A Delsarte–Yudin test of an extended cyclic code of length 9 and dimension 4 over GF(3) as a ground state of 1/(r² + 2) on S¹⁷

N = 81 classical particles lie on the unit sphere in ℝ¹⁸, and r is the chord between two. The energy E sums 1/(r² + 2) over all 3240 pairs, and E₀ is its minimum. The candidate is the sequences of length 8 over GF(3) that obey the linear recurrence with characteristic polynomial z⁴ + 2z³ + z² + z + 1, each followed by its sum, with each symbol replaced by a vertex of an equilateral triangle centred at 0 and the whole vector normalized.

Bounds are rounded outwards (lower ones down, upper ones up). Unlike other decimals, differences from a bound (also as percentages) use its printed value, and shares of the slack are rounded so that they add up.

Words that differ in w places have the inner product 1 − (1/6)w. The code is linear, and listing it gives each word's partners as 36 at w = 5, 24 at w = 6, 18 at w = 8, 2 at w = 9.

With t = x·y = 1 − r²/2, a pair has f(t) = 1/(4 − 2t). The zonal polynomials of S¹⁷ are P₁ = t, P₂ = (18t² − 1)/17, P₃ = (20t³ − 3t)/17, P₄ = (440t⁴ − 120t² + 3)/323, … Decimals are calculated from unrounded values, and then rounded.
t | partners n | f | P₂ | P₃ | P₄
−1/2 | 2 | 1/5 | 7/34 | −1/17 | 1/646
−1/3 | 18 | 3/14 | 1/17 | 7/459 | −397/26163
0 | 24 | 1/4 | −1/17 | 0 | 3/323
1/6 | 36 | 3/11 | −1/34 | −11/459 | 1/52326
So E/N = ½ Σ n f = 7729/770. The candidate's structure factors S_k = 1 + Σ n P_k are S₁ = 0, S₂ = 0, S₃ = 5/17, S₄ = 308/323, so it's a 2-design. Any configuration's S_k are sums of squares, and for h = Σ c_k P_k,
2E/N = 81c₀ − h(1) + Σ n (f − h) + Σ_(k≥1) c_k S_k.
A bound needs h ≤ f and c₁, c₂, … ≥ 0.

Interpolating f at its own −1/2, −1/2, −1/3, −1/3, 0, 0, 1/6, 1/6 gives Newton coefficients 1/5, 2/25, 6/175, 18/1225, 9/1225, 9/2450, 27/13475, 162/148225, and h = 0.25360947 + 0.12996549 P₁ + 0.06335043 P₂ + 0.029493435 P₃ + 0.013027859 P₄ + 0.0052930319 P₅ + (8721/4844840) P₆ + 0.00042429973 P₇. It proves E₀/N ≥ 10.02270, and misses the candidate by (c₃S₃ + c₄S₄ + c₅S₅ + c₆S₆ + c₇S₇)/2 ≈ 0.0150.

In an ideal 3-design, the 80 partners would have Σt = −1, Σt² = 7/2, Σt³ = −1. Gauss quadrature puts them at the roots of 124t² + 34t − 5, that is at −0.3802, 0.106, with weights 19.5, 60.5. Let h touch f nearby. The divided differences of f at −2/5, −2/5, 1/7, 1/7 are
order 0: 5/24, 5/24, 7/26, 7/26
order 1: 25/288, 35/312, 49/338
order 2: 175/3744, 245/4056
order 3: 1225/48672
Newton's products expand as
t + 2/5 = 2/5 + P₁
(t + 2/5)² = 97/450 + (4/5) P₁ + (17/18) P₂
(t + 2/5)²(t − 1/7) = 43/3150 + (137/700) P₁ + (391/630) P₂ + (17/20) P₃
So h = 55517/219024 + (25139/194688) P₁ + (6545/109512) P₂ + (4165/194688) P₃. The slack f − h = (1225/48672)(t + 2/5)²(t − 1/7)²/(2 − t) is nonnegative on [−1, 1). Hence E₀/N ≥ (81c₀ − h(1))/2 = (81 × 55517/219024 − 627/1352)/2, and
10.03383 ≤ E₀/N ≤ 10.03767.

These bounds differ by 0.00384, which is 3.6% of the 0.107 saved over random positions. Of the slack, 1.1% comes from t = −1/2, 2.5% from t = −1/3, 12.9% from t = 0, 1.2% from t = 1/6 and 82.3% from S₃. The candidate is not a ground state: numerical descent reaches a verified E/N ≤ 10.03443, which is below the candidate's E/N by 0.00323, or 84% of the gap. So 10.03383 ≤ E₀/N ≤ 10.03443.

Lower degrees give 9.937 (degree 1, contacts at −0.013) and 10.011 (degree 2, contacts at −1, 0.032).